A moment hierarchy for spins 1 on a fullerene cage of 12 pentagons and 10 hexagons

All 40 sites have spin s = 1. H = Σ J Sᵢ·Sⱼ over 60 bonds:
J = 1 on the path 1–2–…–40, 1–12, 1–26, 2–6, 3–25, 4–23, 5–20, 7–11, 8–19, 9–16, 10–14, 13–28, 15–30, 17–31, 18–40, 21–39, 22–37, 24–36, 27–35, 29–33, 32–40, 34–38
It has 1.2×10¹⁹ states and 8 site symmetries. Enclose its ground-state energy E₀.

Bounds are rounded outwards (lower ones down, upper ones up). Gaps and percentages come from the printed bounds.

Luttinger–Tisza. As a matrix, J + diag(μ) ⪰ 0 for μ = 2.73 on {1,5,6,7,8,12,13,18,21,26,29,33,34,35,39,40}, 2.25 on {2,11,32,38}, 1.99 on {3,10,31,37}, 2.5 on {4,9,14,17,22,25,30,36}, 2.24 on {15,16,23,24} and 3.01 on {19,20,27,28}. Then H + ½Σ μSᵢ² is a sum of squares, and E₀ ≥ −½Σ μ s(s+1) = −½(16×2.73×2 + 4×2.25×2 + 4×1.99×2 + 8×2.5×2 + 4×2.24×2 + 4×3.01×2) ≥ −101.640. With s² instead, unentangled states have ⟨H⟩ ≥ −50.820.

Or split H into solvable pieces and their symmetry images, and add up the minima. S(A) sums the spins on the sites A:
  0.5 S₁·S(2,12,26) ≥ −0.5×1×(3 + 1) = −2 [8 images]
  0.5 S₂·S(1,3,6) ≥ −0.5×1×(3 + 1) = −2; likewise S₁₁·S(7,10,12), S₃₂·S(31,33,40) and S₃₈·S(34,37,39)
  0.5 S₃·S(2,4,25) ≥ −0.5×1×(3 + 1) = −2; likewise S₁₀·S(9,11,14), S₃₁·S(17,30,32) and S₃₇·S(22,36,38)
  0.5 S₄·S(3,5,23) ≥ −0.5×1×(3 + 1) = −2 [8 images]
  0.5 S₅·S(4,6,20) ≥ −0.5×1×(3 + 1) = −2 [8 images]
  0.5 S₁₅·S(14,16,30) ≥ −0.5×1×(3 + 1) = −2; likewise S₁₆·S(9,15,17), S₂₃·S(4,22,24) and S₂₄·S(23,25,36)
  0.5 S₁₉·S(8,18,20) ≥ −0.5×1×(3 + 1) = −2; likewise S₂₀·S(5,19,21), S₂₇·S(26,28,35) and S₂₈·S(13,27,29)
Pairs in several pieces get their full J: 2×0.5 = 1 on 1–2, 1–12, 1–26, 2–3, 3–4, 4–5, 4–23, 5–20, 15–16, 19–20 (and pairs equivalent by symmetry). So E₀ ≥ −8×2 − 4×2 − 4×2 − 8×2 − 8×2 − 4×2 − 4×2 = −80. Luttinger–Tisza's optimum would make 0.5 S₁₉·S(8,18,20) ≈ −3.0, below its minimum.

Singlets on 1–26, 2–6, 3–25, 4–5, 7–8, 9–10, 11–12, 13–28, 14–15, 16–17, 18–19, 20–21, 22–23, 24–36, 27–35, 29–30, 31–32, 33–34, 37–38, 39–40 give E₀ ≤ −20×2 = −40.

Matrix-product states of spin 0 keeping 10, 30, 100 and 300 multiplets (170 s) certify E₀ ≤ −61.855, −63.779, −64.633 and −65.146. From below, minimize ⟨H⟩ over moments that obey ⟨O†O⟩ ≥ 0 for O in a growing span of operators, and two commutator conditions that any ground state meets. Quadratics are Sᵢ·Sⱼ, Sᵢ×Sⱼ and the symmetric traceless tensors SᵢᵃSⱼᵇ (also with i = j). Gaps are relative to the best trial energy, −65.146:
  the identity and the 40 spins, which is Luttinger–Tisza with the best μ (121 moments, <0.1 s): E₀ ≥ −101.458, gap 56%
  + quadratics on the 60 bonds (1252 moments, 2 s): E₀ ≥ −70.455, gap 8.1%
  + ⟨[H, Sᵢ·Sⱼ×Sₖ]⟩ = 0 on connected sites, where it needs no new moments (1252 moments, 1 s): no equation qualifies yet, so no gain
  + ⟨[O†, [H, O]]⟩ ≥ 0 on bonds (1269 moments, 3 s): no gain at this precision
So −1.7614 ≤ E₀/40 ≤ −1.6286. Entanglement gains at least −50.82 + 65.146 = 14.326, and the enclosure's width, 5.309, is 37% of that.

The quadratics gain 31.003 in reaching −70.455. That bound falls to −76.485 (19% of the gain lost) without Sᵢ·Sⱼ, falls to −96.994 (86% of the gain lost) without Sᵢ×Sⱼ and barely changes without the tensors.

Uncertified mean ⟨Sᵢ·Sⱼ⟩ in the last relaxation (trial state in brackets), for 72 of the 780 pairs:
  distance 1: −1.174 (−1.167) on 8 pairs like 1–2, −1.283 (−1.199) on 4 pairs like 1–12, −1.161 (−1.073) on 8 pairs like 1–26, −1.051 (−0.657) on 4 pairs like 2–3, −1.107 (−1.091) on 8 pairs like 3–4, −1.158 (−1.104) on 8 pairs like 4–5, −1.210 (−0.989) on 8 pairs like 4–23
  distance 2: 0.232 (0.044) on 8 pairs like 1–3
  distance 3: 0.064 (0.235) on 8 pairs like 1–4
  distance 4: 0.462 (0.544) on 8 pairs like 1–8
The pieces' gap of 23% arises as the trial state's unrounded correlations give 0.5 S₁·S(2,12,26) ≈ −1.72 against −2, 0.5 S₂·S(1,3,6) ≈ −1.50 against −2, 0.5 S₃·S(2,4,25) ≈ −1.42 against −2, 0.5 S₄·S(3,5,23) ≈ −1.59 against −2, 0.5 S₅·S(4,6,20) ≈ −1.70 against −2, 0.5 S₁₅·S(14,16,30) ≈ −1.54 against −2 and 0.5 S₁₉·S(8,18,20) ≈ −1.81 against −2.

With ⟨H⟩ at most the trial energy, quadratics and commutators certify that in any ground state ⟨Sᵢ·Sⱼ⟩, averaged over the 4 pairs like 2–3, is in [−1.934, 0.694], which leaves its sign open. Likewise S(S+1) ≤ 223.8, so the total spin is at most 14.